Closed-form bounds for a C₂₁H₁₅ radical with four hexagons in the Hubbard model

The molecule is C₂₁H₁₅, with the SMILES [CH2]c1ccc(-c2cccc3ccc4ccccc4c23)cc1. Its 21 carbons, numbered in that order, have one π orbital each, and the 24 bonds are 1–2–…–19, 20–21, 2–21, 5–20, 6–19, 10–19 and 13–18. The Hamiltonian is H = −t Σ hᵢⱼ + U Σ nᵢ↑nᵢ↓, where hᵢⱼ = Σσ (c†ᵢσ cⱼσ + h.c.) hops along a bond. Here t = 1 and U = 1, so energies are in units of t.

We bracket E₀, the lowest energy of this finite lattice model with 21 π electrons, from the bond graph and its spectrum. Working figures are rounded, while bounds come from interval arithmetic.

Bounds are rounded outwards (lower ones down, upper ones up), and working figures to the nearest. Gaps and percentages come from the printed bounds.

The graph is bipartite, with the 11 atoms 1, 3, 5, 7, 9, 11, 13, 15, 17, 19 and 21 on one sublattice and 10 on the other, so by Lieb's theorem the ground state has spin 1/2. Its adjacency matrix A has one zero eigenvalue, and the others are ±x, where y = x² solves y¹⁰ − 24y⁹ + 242y⁸ − … + 201 = 0. So x = 2.4958, 2.1880, 1.9463, 1.6248, 1.3805, 1.2737, 1.0639, 1, 0.7325 and 0.5991. Dropping the repulsion gives E₀ ≥ −2Σx ≥ −28.610.

At half filling the repulsion equals 0.5Σ(nᵢ − 1)². Give each atom all of its repulsion and half of each hop. Its d neighbours act as one orbital with hopping √d/2, so that star's lowest energy is 0.25 − √(0.0625 + d). With one of degree 1, 13 of degree 2 and seven of degree 3, E₀ ≥ −0.7808 − 13×1.1862 − 7×1.5000 = −26.7014.

Langer and Mattis's bound splits H − 5.25 by spin, into two copies of Tσ + 0.25Σsᵢ(nᵢσ − ½), where Tσ is one spin's hopping and sᵢ = 2nᵢ,−σ − 1 = ±1 is conserved. With s the diagonal matrix of those signs, each is at least −½tr√(A² + 0.0625 − 0.25(As + sA)). Changing sign on one sublattice reverses only the last term, so by concavity it can be dropped:
E₀ ≥ 5.25 − tr√(A² + 0.0625) ≈ 5.25 − 2(2.5083 + 2.2022 + 1.9623 + 1.6439 + 1.4030 + 1.2980 + 1.0929 + 1.0308 + 0.7740 + 0.6492) − 0.25 = −24.1292, and the certified bound is E₀ ≥ −24.130.

For upper bounds, let the two spins fill the negative levels of −A with opposite staggered potentials ±Δ. At Δ = 0.05, with ω = √(x² + Δ²), each eigenvalue ±x contributes −x²/ω to the hopping energy and Δ/ω to the total staggered moment.

x | eigenvalues | ω | x²/ω | Δ/ω
2.4958 | 2 | 2.4963 | 2.4953 | 0.0200
2.1880 | 2 | 2.1886 | 2.1874 | 0.0228
1.9463 | 2 | 1.9469 | 1.9457 | 0.0257
1.6248 | 2 | 1.6256 | 1.6240 | 0.0308
1.3805 | 2 | 1.3814 | 1.3796 | 0.0362
1.2737 | 2 | 1.2747 | 1.2727 | 0.0392
1.0639 | 2 | 1.0651 | 1.0627 | 0.0469
1.0000 | 2 | 1.0012 | 0.9988 | 0.0499
0.7325 | 2 | 0.7342 | 0.7308 | 0.0681
0.5991 | 2 | 0.6012 | 0.5970 | 0.0832
0.0000 | 1 | 0.0500 | 0.0000 | 1.0000

The hopping energy is −28.5880, and the moment per atom is m = 0.08789. Each atom's double occupancy is (1 − mᵢ²)/4, and uneven moments only lower the total, so this spin-density wave's repulsion is at most 5.25(1 − m²) ≈ 5.2094, and E₀ ≤ −23.378. A self-consistent unrestricted determinant reaches −23.453, with |n↑ − n↓| = 0.63 (1), 0.15 (3, 21), 0.13 (5), 0.06 (2), 0.05 (7), 0.04 (4, 9, 20), 0.02 (6, 19), 0.01 (8, 10, 11, 12, 13, 15, 17), 0.003 (18) and 0.002 (14, 16) on the atoms in brackets.

A product of singlets puts the six-electron ground state on the hexagons {2, 3, 4, 5, 20, 21}, {6, 7, 8, 9, 10, 19} and {13, 14, 15, 16, 17, 18} (at most −6.6011 each) and the two-electron one on 11–12 (0.5 − √4.25 = −1.5616), and leaves one electron on atom 1. The other five bonds average to zero, so E₀ ≤ −21.364.

With the unrestricted determinant, −24.130 ≤ E₀ ≤ −23.453, a gap of 2.9% of that state's binding energy from separate atoms. Redoing the closed-form constructions at other U gives:

U | E₀ ≥ | ≤ spin-density wave | ≤ product of singlets | gap to the best of these
0.5 | −26.242 | −25.990 | −23.591 | 0.97%
2 | −20.594 | −18.224 | −17.464 | 13%
4 | −15.589 | −11.019 | −11.834 | 32%
8 | −10.102 | −5.861 | −6.616 | 53%
16 | −5.686 | −2.982 | −3.427 | 66%